Weighted clusters for the spin-1/2 Heisenberg model in a field on a modulated square lattice, J = (1, 0.4, 0.3), h = 0.8

Spins 1/2 sit on an infinite square lattice with a periodic pattern of couplings. Its 2D cell has five sites (A1, A2, B, C1, C2), and B(1,0) is B shifted by (1,0) cells. Each cell's ten bonds form three symmetry classes:
class 1, J₁ = 1: A1–B, A1–B(1,0), A2–B, A2–B(−1,0) (making one-dimensional strands)
class 2, J₂ = 0.4: A1–C1, A1–C1(1,0), A2–C2(0,−1), A2–C2(−1,−1) (making chains)
class 3, J₃ = 0.3: C1–C2, C1–C2(−1,0) (making chains)
H = Σ J Sᵢ·Sⱼ − h Σ Sᶻᵢ counts each bond once, with h = 0.8 and ħ = 1. Bound the ground-state energy per site, e.

Bounds are rounded outwards (lower ones down, upper ones up), and the levels in the term-by-term sum down. Unless stated otherwise, gaps and percentages come from the printed numbers.

Let c₁, c₂, c₃ be the means of ⟨S·S⟩ over each class and m(A), m(B), m(C) those of ⟨Sᶻ⟩ over each letter's sites. Then e = 0.8 c₁ + 0.32 c₂ + 0.12 c₃ − 0.32 m(A) − 0.16 m(B) − 0.32 m(C). Let each bond take the field (2/7)|J| from an A site, 0.2 |J| from a B site and (4/7)|J| from a C site. One bond splits by its total Sᶻ, with levels −0.25 ± √(0.5² + (3/70)²), 1/140, 69/140 in class 1; −0.1 ± √(0.2² + (2/35)²), −1/14, 19/70 in class 2; −0.225, 0.075, −27/280, 69/280 in class 3. Term by term, e ≥ −(4/5) × 0.7519 − (4/5) × 0.3081 − (2/5) × 0.225 = −0.9380.

Any state bounds e from above. These repeat a unit along the given cell vectors, perhaps with commuting or disjoint gates on top, so that interval arithmetic can evaluate them on the infinite lattice.
optimized unit | repeated by | e ≤
ten unentangled spins | (1,0) (1,−2) | −0.3912
ten spins with 20 commuting gates exp(−iθSᶻSᶻ), one a bond, in local axes | (1,0) (1,−2) | −0.4666
two 10-site clusters | (2,0) (1,−2) | −0.4559
two 10-site clusters joined by four 4-site and two 2-site gates | (2,0) (0,2) | −0.4780

For Anderson's cluster bound, spread one cell's total couplings, 4 for c₁, 1.6 for c₂, 0.6 for c₃, −1.6 for m(A), −0.8 for m(B) and −1.6 for m(C), over the matching terms in a cluster, to make an operator W. Averaged over its symmetry copies, ⟨W⟩ = 5e in the ground state, so e ≥ λ/5 for its lowest eigenvalue λ. The weights can be tuned, and other terms added with weights that cancel over equivalent places, since neither changes that average. These are six of 50 clusters tried with tuned weights, each the best trade-off of bound and simplicity in its size range, except IV, picked as a weaker contrast:
I, a class-2 bond with four of its six neighbours: A1, C1, A1(−1,0), B, C2, B(1,0)
II, a class-1 bond with five of its six neighbours and one further site: A1, B, A1(−1,0), C1, A2(1,0), B(1,0), A2, C2
III, a class-1 bond with its six neighbours and two further sites: A1, B, A1(−1,0), C1, A2(1,0), B(1,0), A2, C1(1,0), A1(1,0), C2
IV, a class-1 square with four of its eight neighbours and two further sites: A1, B, A2(1,0), B(1,0), C1, C1(1,0), C2(0,−1), C2(1,−1), C2, C1(1,−1)
V, a class-1 bond with its six neighbours and four further sites: A1, B, A1(−1,0), C1, A2(1,0), B(1,0), A2, C1(1,0), A1(1,0), B(−1,0), C2, A2(2,0)
VI, a class-1 square with its eight neighbours and two further sites: A1, B, A2(1,0), B(1,0), C1, C1(1,0), C2(0,−1), C2(1,−1), C2, C1(1,−1), A2, A1(1,0), A1(−1,0), A2(2,0)

The table has certified lower bounds on e, with the number of free weights in brackets. The gap is from a row's best bound to the best trial state's energy, relative to that energy's magnitude, 0.4780.
cluster | sites | bonds by class | equal weights | tuned weights | added pair terms | added three-site terms | gap | seconds
I | 6 | 3+2+1 | −0.6161 | −0.5743 (6) | −0.5708 (14) | −0.5689 (26) | 19% | 0.3
II | 8 | 6+2+1 | −0.5953 | −0.5287 (11) | −0.5241 (35) | −0.5233 (111) | 9.5% | 2
III | 10 | 7+4+2 | −0.5384 | −0.5104 (17) | −0.5027 (65) | not run | 5.2% | 2
IV | 10 | 4+4+4 | −0.5501 | −0.5498 (1) | none free | none free | 15% | 1
V | 12 | 10+4+2 | −0.5417 | −0.5038 (22) | −0.5000 (104) | not run | 4.6% | 26
VI | 14 | 8+8+4 | −0.5156 | −0.5004 (4) | −0.4972 (12) | not run | 4.0% | 13
On VI, tuned weights close 40% of the gap from −0.5156 and added pair terms 8.5%. The 8 sites of II beat the 10 of IV by 0.0265.

Number the sites of VI from 1 to 14. Each row's terms share its weight evenly.
for | terms | equal weight | mean in a ground state of that W | tuned weight
c₁ | 1–2, 1–4, 2–3, 3–4 | 2 | −0.333 | 2.6
c₁ | 2–11, 2–13, 4–12, 4–14 | 2 | −0.372 | 1.4
c₂ | 1–5, 1–6, 3–7, 3–8 | 0.8 | −0.294 | 1.3
c₂ | 5–13, 6–12, 7–11, 8–14 | 0.8 | −0.340 | 0.3
c₃ | 5–9, 6–9, 7–10, 8–10 | 0.6 | −0.236 | 0.6
m(A) | 1, 3 | −8/15 | 0.137 | −1.2
m(A) | 11, 12, 13, 14 | −16/15 | 0.214 | −0.4
m(B) | 2, 4 | −0.8 | −0.049 | −0.8
m(C) | 5, 6, 7, 8 | −16/15 | 0.068 | −1.2
m(C) | 9, 10 | −8/15 | 0.349 | −0.4
Equal weights let m(C) be 0.068 on site 5 but 0.349 on the equivalent site 9. Tuning gives these two terms the weights −0.30 and −0.20, and both means become 0.213 in a mixture of the tuned W's lowest states. For total Sᶻ = 1, 2, 3, 4, 5, W's lowest levels are −2.4513, −2.5023, −2.5030, −2.4336, −2.3005, and no other sector goes below the least of them. With these rounded weights, interval Cholesky factorization proves W ≥ −2.5031, so e ≥ −0.5007. The table's −0.5004 comes from a separate certificate, with the weights tuned to seven decimals.

That optimum still tells apart operators that the lattice makes equivalent. Added terms equalize the sets (a), (b) and (c) in turn, each the best of up to four tried, using three of the eight further free weights.
set | added terms | mean just before its turn | weight
(a) | SˣSˣ + SʸSʸ on 1–7, 1–8, 3–5, 3–6 | −0.151 | 0.47
(a) | SˣSˣ + SʸSʸ on 5–11, 6–14, 7–13, 8–12 | −0.194 | −0.47
(b) | Sᶻ₁Sᶻ₇, Sᶻ₁Sᶻ₈, Sᶻ₃Sᶻ₅, Sᶻ₃Sᶻ₆ | 0.020 | −0.28
(b) | Sᶻ₅Sᶻ₁₁, Sᶻ₈Sᶻ₁₂, Sᶻ₇Sᶻ₁₃, Sᶻ₆Sᶻ₁₄ | 0.036 | 0.28
(c) | SˣSˣ + SʸSʸ on 1–5, 1–6, 3–7, 3–8 | −0.204 | 0.57
(c) | SˣSˣ + SʸSʸ on 5–13, 6–12, 7–11, 8–14 | −0.207 | −0.57
The ten earlier weights are now 2.66, 1.34, 1, 0.6, 0.6, −1.23, −0.37, −0.8, −1.2, −0.4. With this rounding, W ≥ −2.4876, so e ≥ −0.4976, a gain of 0.0031. With unrounded weights, the three steps bring 67.8%, 24.6% and 7.6% of the gain. The table's −0.4972 comes from a separate certificate, with all twelve free weights tuned to seven decimals.

The best lower bound is the table's entry for VI with added pair terms, whose certificate isn't printed. So −0.4972 ≤ e ≤ −0.4780, which is 0.0868 to 0.1060 below the unentangled state's −0.3912. Diagonalizing 10 sites with periods (2,0) (1,−1) gives an uncertified −0.4711, which the upper bound rules out for the infinite lattice.
uncertified mean | optimum of cluster VI | best trial state | difference × coefficient in e
c₁ | −0.3480 | −0.3441 | 0.0031
c₂ | −0.2000 | −0.1547 | 0.0145
c₃ | −0.2201 | −0.1288 | 0.0110
m(A) | 0.1676 | 0.1753 | −0.0025
m(B) | −0.0300 | −0.0401 | 0.0016
m(C) | 0.2482 | 0.2755 | −0.0087
The last column adds up to 0.0190, which differs from cluster VI's gap of 0.0192 owing to rounding.

Retuning cluster V, without added terms, at other values of h gives these bounds, beside some of its uncertified means:
h | e ≥ | m(A) | m(B) | m(C)
0.2 | −0.4544 | 0.05 | −0.01 | 0.03
0.4 | −0.4630 | 0.09 | −0.02 | 0.07
0.6 | −0.4794 | 0.10 | −0.01 | 0.14
1 | −0.5398 | 0.20 | −0.03 | 0.30
1.2 | −0.5823 | 0.25 | −0.05 | 0.39
1.6 | −0.6963 | 0.31 | −0.08 | 0.47
Used as a trial state at another h, the original ground state has energy e + (−0.4 m(A) − 0.2 m(B) − 0.4 m(C))(h − 0.8), which can't be below that row's bound. Since e ≤ −0.4780, h = 1.2 gives 0.4 m(A) + 0.2 m(B) + 0.4 m(C) ≤ (−0.5823 + 0.4780)/(−0.4) ≤ 0.261 and h = 0.2 gives 0.4 m(A) + 0.2 m(B) + 0.4 m(C) ≥ (−0.4544 + 0.4780)/0.6 ≥ 0.039.